Free energy of the spin-½ Heisenberg antiferromagnet in a field on the rutile net at T = 6

The infinite rutile net has sites A to F in each cell (x,y,z). The bonds are A–B(1,0,0), A–C(0,−1,0), A–D, A–D(0,0,−1), A–E, A–E(0,0,−1), B–F, B–F(0,0,−1), C–F, C–F(0,0,−1), D–F(1,−1,0), E–F and their translates, where a bare letter means cell 0. Each site has Pauli matrices σ = (X, Y, Z), and H is the sum of σᵢ·σⱼ over bonds and −Zᵢ over sites. Bound f = −T ln tr e^(−H/T) per site.

Bounds are rounded outwards (lower ones down, upper ones up). Gaps and their scale Δ come from the printed numbers, and Δ is rounded up.

Cover the lattice with copies of a tile of N sites. The product of their Gibbs states gives Nf ≤ −T ln tr e^(−H_tile/T) + ⟨cut bonds⟩ (Gibbs–Bogoliubov). For a lower bound, put bonds related by H's symmetries in one class, and divide each coupling in the tile by the share of its class that the tiles keep. H is then the mean of that tiling's symmetric images, and as f is concave in H, Nf is at least the scaled tile's free energy.

The tile 1 = A, 2 = C, 3 = D, 4 = E, 5 = F, 6 = B(1,0,0) has these levels, with Sᶻ = ΣZᵢ/2.
total spin 0: the characteristic polynomial has the factor E³ + 9E² − E − 89, and the levels are −7.585, −3 − 2√3, −4.205, −3 + 2√3, 2.790
total spin 1: the characteristic polynomial has the factor E⁵ + 7E⁴ − 26E³ − 86E² + 89E + 207, and the levels are −8.751, −5, −1 − 2√2, −2.335, −1.458, −1, −1 + 2√2, 1.913, 3.632
total spin 2: the characteristic polynomial has the factor E³ − 3E² − 13E + 31, and the levels are −3.429, −1, 2.078, 3, 4.350
total spin 3: 5
These are without the field, which adds −2 Sᶻ.
With them unrounded, the trace is e^(1.79) + e^(1.46) + e^(1.26) + e^(1.24) + e^(7/6) + … ≈ 85.210, and the cut bonds add 0.0936, so f ≤ −4.4295. Scaling 1–3, 1–4, 2–5 by 8/3 and 4–5, 1–6 by 2 makes the trace e^(3.90) + e^(3.56) + e^(3.23) + e^(3.01) + e^(2.66) + … ≈ 246.82, so f ≥ −5.5087.

These are the bounds from the most compact tiles found, with times that leave out that search.
N | bonds kept | f ≥ | f ≤ | time
6 | 5 of 12 | −5.5087 | −4.4295 | 0.04 s
12 | 14 of 24 | −5.1210 | −4.5188 | 4 s

Now order the sites by z, then y, then x, then letter. Give each a shield, a few earlier sites, and let h be its bonds to earlier sites plus its field. By strong subadditivity, f is at least the mean over sites of ⟨h⟩ − T[S(site and shield) − S(shield)]. Each term alone is at least −T ln λmax(R), where R is e^(−h/T) traced over the site.
A has the earlier neighbours C(0,−1,0), E(0,0,−1), D(0,0,−1), and R has eigenvalues 2.063 (×2), 2.182 (×2), 2.327, 2.451, 2.577, 2.706. Its shield then grows by F(1,−1,0).
B has the earlier neighbours A(−1,0,0), F(0,0,−1), and R has eigenvalues 2.028, 2.162, 2.283, 2.406. Its shield then grows by A, D(−1,0,0).
C has the earlier neighbour F(0,0,−1), and R has eigenvalues 2.063, 2.182. Its shield then grows by B, D(0,1,−1), E(0,1,−1).
D has the earlier neighbours A, F(1,−1,0), and R has eigenvalues 2.028, 2.162, 2.283, 2.406. Its shield then grows by F(0,−1,0), C.
E has the earlier neighbour A, and R has eigenvalues 2.063, 2.182. Its shield then grows by D, C, B.
F has the earlier neighbours E, C, B, and R has eigenvalues 2.063 (×2), 2.182 (×2), 2.327, 2.451, 2.577, 2.706. Its shield then grows by D(−1,0,0).
So −ln(2.706 × 2.406 × 2.182 × 2.406 × 2.182 × 2.706) gives f ≥ −5.31. The Markov entropy decomposition instead minimizes that mean over density matrices that agree wherever their images under H's symmetries overlap, with shields grown to k sites. Its gap to the best tiling's f ≤ −4.5188 is given relative to Δ = 0.608, the most that the best lower bound lets f lie below −T ln 2.
k | unknown averages | f ≥ | gap/Δ | time
1 | 34 | −4.9533 | 71% | 0.5 s
2 | 34 | −4.8883 | 61% | 0.5 s
3 | 86 | −4.8018 | 47% | 0.7 s
4 | 516 | −4.7661 | 41% | 3 s

These are some uncertified averages in the density matrices that attain those bounds.
average | k = 1 | k = 2 | k = 4
⟨XX⟩ on A, B(1,0,0) | −0.253 | −0.247 | −0.194
⟨ZZ⟩ on A, B(1,0,0) | −0.247 | −0.241 | −0.190
⟨XX⟩ on A, D | −0.250 | −0.224 | −0.193
⟨ZZ⟩ on A, D | −0.244 | −0.219 | −0.189
⟨Z⟩ on A | 0.015 | 0.014 | 0.013
⟨Z⟩ on B | 0.127 | 0.131 | 0.137
⟨ZZ⟩ on C(0,−1,0), E(0,0,−1) | 0.339 | 0.278 | 0.054
⟨ZZ⟩ on E(0,0,−1), D(0,0,−1) | 0.339 | 0.089 | 0.075
⟨ZZ⟩ on A(−1,0,0), F(0,0,−1) | 0.328 | 0.327 | 0.139

With translations as the only lattice symmetry, k = 3 gives −4.8667. For comparison, the high-temperature series −T ln 2 − (7/2)T⁻¹ + (19/12)T⁻³ is no bound. It is set beside the bounds on f here.
T | k = 3 ≥ | tiles ≤ | series
24 | −16.791 | −16.728 | −16.781
12 | −8.631 | −8.500 | −8.609
6 | −4.802 | −4.518 | −4.735
3 | −3.402 | −2.775 | −3.187
3/2 | −3.293 | −2.329 | −2.904